Vibrational levels v = 0 to 3 of ⁷Li⁹Be⁻

The ¹Σ⁺ state of ⁷Li⁹Be⁻, not rotating, is modelled in cm⁻¹ on the whole line by

H = −5.171 d²/dx² + V, V = 2056y² − 40y³ + 70y⁴ + 80y⁵ + 50y⁶, y = 1 − e⁻ˣ < 1.

Here x = 1.1(r − 2.926) for a bond length r in Å, and the reduced mass 3.9449 u gives the kinetic coefficient K = 5.171. V was fitted to CCSD(T)/def2-TZVPPD energies from 2.46 to 3.77 Å (rms error 0.1 cm⁻¹ about its unrounded minimum) and made to keep a single well outside that range; the rounded numbers define H.

Enclose the eigenvalues E₀ < … < E₃. Could a single Morse curve have these 4 levels? All claims are about this model, not about experiment.

Bounds, including derived ones and any figure marked "at least", are rounded outwards (lower ones down, upper ones up). Unless stated otherwise, widths and differences come from the printed numbers.

A lower bound on E₃ from a trial function needs one on E₄ first. The Morse curve M = 2100(y − 0.001)² − 7 lies under V, since V − M ≈ 6.998 + 4.2y − 44y² − 40y³ + 70y⁴ + 80y⁵ + 50y⁶ is never negative for y ≤ 1 (Sturm's theorem). Its levels, 208.2056(v + ½) − 5.171(v + ½)² − 7, are lower bounds by the min–max principle: E₀ ≥ 95.8, E₁ ≥ 293.6, E₂ ≥ 481.1, E₃ ≥ 658.3 and E₄ ≥ 825.2.

As trial functions take φ_v = exp(−(19.56 − v)x − 20.08e⁻ˣ) L_v^(39.12 − 2v)(40.16e⁻ˣ), with L a Laguerre polynomial. They are the eigenfunctions of a Morse curve close to 2085(y − 0.000996)², and their mean energies ε and variances σ² are rational. Kato's inequalities, ε − σ²/(β − ε) ≤ E_v ≤ ε + σ²/(ε − α) for E_(v−1) ≤ α < ε < β ≤ E_(v+1), pass each level's best bound so far to its neighbour. Going down, the first step is 661.29827 − 2.9323/(825.2 − 661.29827) for E₃. Going up from E₀ ≤ 101.9274, the first step is 298.14317 + 0.7803/196.21577 for E₁.

v | ε | σ² | lower | upper
0 | 101.92730 | 0.5243 | 101.9246 | 101.9274
1 | 298.14317 | 0.7803 | 298.1389 | 298.1472
2 | 484.54640 | 1.569 | 484.5375 | 484.5549
3 | 661.29827 | 2.9323 | 661.2803 | 661.3149

Lehmann's method uses all functions at once: if (H − λ)(H − 825.2) is negative on a j-dimensional space, at least j levels lie between λ and 825.2, and as at most 4 lie below that, E_(4−j) > λ. Take exp(−(16.56 + k)x − 20.08e⁻ˣ) for k = 0, …, N − 1, which span φ₀ to φ₃ at N = 4. With Ritz values from above, the widths, in parts per million of the fundamental (196.2 cm⁻¹), are as follows. The first row is the table above, and the others are taken before rounding. Only the first row's time includes optimizing the exponents.

functions | E₀ | E₁ | E₂ | E₃ | time
one each | 14 | 42 | 89 | 180 | 400 ms
N = 4 | 0.54 | 4.7 | 15 | 79 | 5 ms
N = 8 | <0.001 | 0.0054 | 0.044 | 19 | 8 ms
N = 12 | <0.001 | <0.001 | <0.001 | 0.097 | 10 ms

Combining the same 4 functions divides the width by 26 for E₀, and by 2.3 for E₃. To these digits no ε falls below its level, though only that of φ₀ is an upper bound in general. The best of these enclosures for ⁷Li⁹Be⁻, rounded outwards, are:

v | E_v | E_v − 2E_(v−1) + E_(v−2)
0 | [101.92608, 101.92609] | –
1 | [298.14158, 298.14159] | –
2 | [484.54595, 484.54596] | [−9.81115, −9.81111]
3 | [661.29506, 661.29508] | [−9.65528, −9.65523]

A Morse spectrum has equal second differences, so these levels are not one. Extrapolating it from the lowest three gives 3E₂ − 3E₁ + E₀ for v = 3. That lies in [661.13916, 661.13923], and is too low by at least 0.15 cm⁻¹.

Gaps and ratios use the printed bounds unless stated. Intermediate decimals and uncertified values are each rounded from full precision.